Thermal correlation of the spin-½ compass model on the square lattice with two types of bond at T = 6

The infinite square lattice has a site at each integer (x,y). Sites that differ by (1,0) share a bond of type 1, and those that differ by (0,1) share a bond of type 2. Each site has Pauli matrices X, Y, Z, and H is the sum of XᵢXⱼ over bonds of type 1 and YᵢYⱼ over bonds of type 2. Bound ⟨X₁X₂⟩, where spin 1 is on the site at (0,0) and spin 2 is on the site at (1,0), in any equilibrium state at temperature T = 6 that has all of H's symmetries.

Bounds are rounded outwards (lower ones down, upper ones up), unless marked "about". Gaps come from the printed numbers.

In equilibrium no local operator a can lower the free energy, which gives the energy–entropy balance ⟨a†[H,a]⟩/T ≥ ⟨a†a⟩ ln(⟨a†a⟩/⟨aa†⟩). The right side is convex, and so at least its tangent (1 + t)⟨a†a⟩ − c⟨aa†⟩ whenever c ≥ eᵗ.

Number the nearby sites 3 = (−1,0), 4 = (0,1), 5 = (0,−1), 6 = (2,0), 7 = (1,1), 8 = (1,−1). Then [H, X₁] = −2iZ₁Y₄ − 2iZ₁Y₅ and [H, Z₁] = −2iY₁X₂ − 2iY₁X₃ + 2iX₁Y₄ + 2iX₁Y₅, and so on. Symmetry, with complex conjugation, reduces the averages needed below to m₁ = ⟨X₁X₂⟩, m₂ = ⟨X₂X₃⟩, m₃ = ⟨Y₁Y₂⟩, m₄ = ⟨Z₁Z₂⟩ and m₅ = ⟨X₂X₄⟩. Each inequality is scaled to whole numbers.

For a lower bound:
a = −Y₁Y₂ + Z₁Z₂ has ⟨a†a⟩ = 2 + 2m₁, ⟨aa†⟩ = 2 + 2m₁ and ⟨a†[H,a]⟩ = −16m₁ − 8m₂, and with t = 0, c = 1 gives −2m₁ − m₂ ≥ 0.
a = Z₂ − iX₁Y₂ − iY₁X₂ + Z₁ has ⟨a†a⟩ = 4 − 4m₁ + 4m₃ + 4m₄, ⟨aa†⟩ = 4 + 4m₁ − 4m₃ + 4m₄ and ⟨a†[H,a]⟩ = 8 − 32m₁ + 8m₂ + 8m₃ + 8m₄ − 16m₅, and with t = 1, c = 11/4 gives 13 + 41m₁ + 4m₂ − 53m₃ + 13m₄ − 8m₅ ≥ 0.
a = Z₂ − iX₁Y₂ + iY₁X₂ − Z₁ has ⟨a†a⟩ = 4 − 4m₁ − 4m₃ − 4m₄, ⟨aa†⟩ = 4 + 4m₁ + 4m₃ − 4m₄ and ⟨a†[H,a]⟩ = 8 − 32m₁ + 8m₂ − 8m₃ − 8m₄ + 16m₅, and with t = 1, c = 11/4 gives 13 + 41m₁ + 4m₂ + 53m₃ − 13m₄ + 8m₅ ≥ 0.
Added with weights 4, 1, 1, these make 26 + 74m₁ + 4m₂ ≥ 0. As no m exceeds 1 in size, m₁ ≥ −15/37, about −0.405.

For an upper bound:
a = −Y₁Y₂ − Z₁Z₂ has ⟨a†a⟩ = 2 − 2m₁, ⟨aa†⟩ = 2 − 2m₁ and ⟨a†[H,a]⟩ = −16m₁ + 8m₂, and with t = 0, c = 1 gives −2m₁ + m₂ ≥ 0.
a = −iY₂ − X₁Z₂ has ⟨a†a⟩ = 2 + 2m₁, ⟨aa†⟩ = 2 − 2m₁ and ⟨a†[H,a]⟩ = −4 − 16m₁ − 4m₂, and with t = −1/8, c = 23/26 gives −101 − 965m₁ − 104m₂ ≥ 0.
Added with weights 88, 1, these make −101 − 1141m₁ − 16m₂ ≥ 0. As no m exceeds 1 in size, m₁ ≤ −85/1141, about −0.074.

Imposing this for every a on k connected sites, at 12 equally spaced t up to ±0.6875, with stationarity and positive density matrices on k + 1 sites, is a semidefinite program. Gaps are relative to the size of a 14-site cluster's uncertified −0.16.
k | shapes of k sites | unknown averages | m₁ ≥ | m₁ ≤ | gap | time
1 | 1 | 3 | −1.000 | 0.002 | 626% | 0.4 s
2 | 1 | 8 | −0.341 | −0.092 | 156% | 0.1 s
3 | 2 | 87 | −0.252 | −0.117 | 84% | 1 s

At k = 3, the range is [−0.667, 0.667] without the balance inequalities, [−0.596, −0.117] with only the negative t, [−0.252, −0.103] with only the positive t, and [−0.256, −0.116] with four t up to ±0.5625. Leaving out stationarity changes neither end by as much as 0.001. At other temperatures, with the t spaced to suit, it is [−0.046, −0.037] at T = 24, [−0.102, −0.069] at T = 12, [−0.567, −0.171] at T = 3 and [−0.667, −0.218] at T = 3/2.